Certifying the spin gap of 2-phenylnaphthalene in the Hubbard model

The molecule is C₁₆H₁₂, with the SMILES c1ccc(-c2ccc3ccccc3c2)cc1. Its 16 carbons, numbered in that order, have one π orbital each, and the 18 bonds are 1–2–…–14, 15–16, 1–16, 4–15, 5–14 and 8–13. The Hamiltonian is H = −t Σ hᵢⱼ + U Σ nᵢ↑nᵢ↓, where hᵢⱼ = Σσ (c†ᵢσ cⱼσ + h.c.) hops along a bond. Here t = 1 and U = 2, so energies are in units of t.

For 16 π electrons in this finite lattice model, E(M) is the lowest energy with Sᶻ = M, that is, with total spin at least M. Is the ground state a singlet, and by what margin?

Bounds are rounded outwards (lower ones down, upper ones up). Gaps and percentages come from the rounded numbers.

The Hückel levels are ±2.382, ±2.104, ±1.657, ±1.334, ±1.181, ±1, ±0.811 and ±0.565, so 16 free electrons close a shell below a gap of 1.130. Atoms 1, 3, 5, 7, 9, 11, 13 and 15 form one sublattice, against eight in the other, so Lieb's theorem gives S = 0, but not the size of the gap.

Free electrons have −22.07 at M = 0 and −20.94 at M = 1. With the interaction, matrix-product states of bond dimension 200 give E(0) ≤ −15.116 and E(1) ≤ −14.253.

The trial states suggest Δ = E(1) − E(0) ≈ 0.863, but a positive lower bound on Δ needs a lower bound on E(1) above −15.116. We minimize ⟨H⟩ over moments for which ⟨A†B⟩ is a positive semidefinite matrix, and verify the dual solution in interval arithmetic. The sector enters as ⟨A†Z⟩ = 0 for Z = Σnᵢ − 16 and, for M = 1, the total Sᶻ − 1. Moments are averaged over particle–hole conjugation and the symmetry (2↔16, 3↔15). Rung 0 draws A and B from 1, cᵢσ, nᵢ, nᵢ↑nᵢ↓, cᵢ↑cᵢ↓ and the spins Sᵢ, and each later rung adds a family, all together with adjoints, spin-rotated images and i ↔ j.

rung | added | moments | seconds | E(0) ≥ | E(1) ≥ | Δ ≥ | Δ ≤
0 | – | 440 and 778 | 0.7 | −22.070 | −20.940 | −5.824 | 7.817
1 | nᵢ↓cᵢ↑ on the 16 atoms | 576 and 1058 | 1.1 | −15.721 | −15.165 | −0.049 | 1.468
2 | Sᶻᵢcⱼ↑ + S⁻ᵢcⱼ↓ on the 18 bonds | 1148 and 2264 | 6.1 | −15.394 | −14.690 | 0.426 | 1.141
3 | nᵢcⱼ↑ on the 18 bonds | 2078 and 4165 | 37 | −15.382 | −14.652 | 0.464 | 1.129

Rung 2 is the first to prove Δ > 0, and the last bracket is 77% as wide as the expected gap. So the ground state is a singlet, and these bounds put every other spin at least 0.464 higher. The differences of each rung's two lower bounds, 0.556, 0.704 and 0.730 from rung 1 on, are only estimates. At rung 1, a rotation-invariant mixture with only ⟨S²⟩ ≥ 2 has 576 moments and gives E(1) ≥ −15.721, a loss of 0.556.

Some uncertified moments at rung 3, beside the symmetry-averaged trial states', are:

moment | M = 0, optimum | M = 0, trial | M = 1, optimum | M = 1, trial
⟨Sᶻ₁⟩ | 0.000 | 0.000 | 0.067 | 0.051
⟨Sᶻ₂⟩ | 0.000 | 0.000 | 0.007 | −0.012
⟨Sᶻ₃⟩ | 0.000 | 0.000 | 0.051 | 0.043
⟨Sᶻ₄⟩ | 0.000 | 0.000 | 0.035 | 0.007
⟨Sᶻ₅⟩ | 0.000 | 0.000 | 0.067 | 0.087
⟨Sᶻ₆⟩ | 0.000 | 0.000 | 0.044 | 0.008
⟨Sᶻ₇⟩ | 0.000 | 0.000 | 0.120 | 0.168
⟨Sᶻ₈⟩ | 0.000 | 0.000 | 0.017 | −0.009
⟨h₁₂⟩ | 1.238 | 1.252 | 1.177 | 1.215
⟨h₂₃⟩ | 1.275 | 1.280 | 1.284 | 1.304
⟨h₃₄⟩ | 1.156 | 1.183 | 1.042 | 1.093
⟨h₄₅⟩ | 0.759 | 0.710 | 0.908 | 0.868
⟨h₅₆⟩ | 1.063 | 1.064 | 1.120 | 1.216
⟨h₅,₁₄⟩ | 1.234 | 1.288 | 0.892 | 0.774
⟨h₆₇⟩ | 1.363 | 1.394 | 1.183 | 1.150
⟨h₇₈⟩ | 1.045 | 1.038 | 0.995 | 0.953

For other values of U the first rungs give these lower bounds on Δ.

U | E(0) ≤ | E(1) ≤ | difference | rung 1 | rung 2
1 | −18.328 | −17.320 | 1.008 | 0.639 | 0.825
4 | −10.334 | −9.799 | 0.535 | −1.101 | −0.319
8 | −5.791 | −5.562 | 0.229 | −1.467 | −0.682
16 | −3.001 | −2.891 | 0.110 | −0.968 | −0.465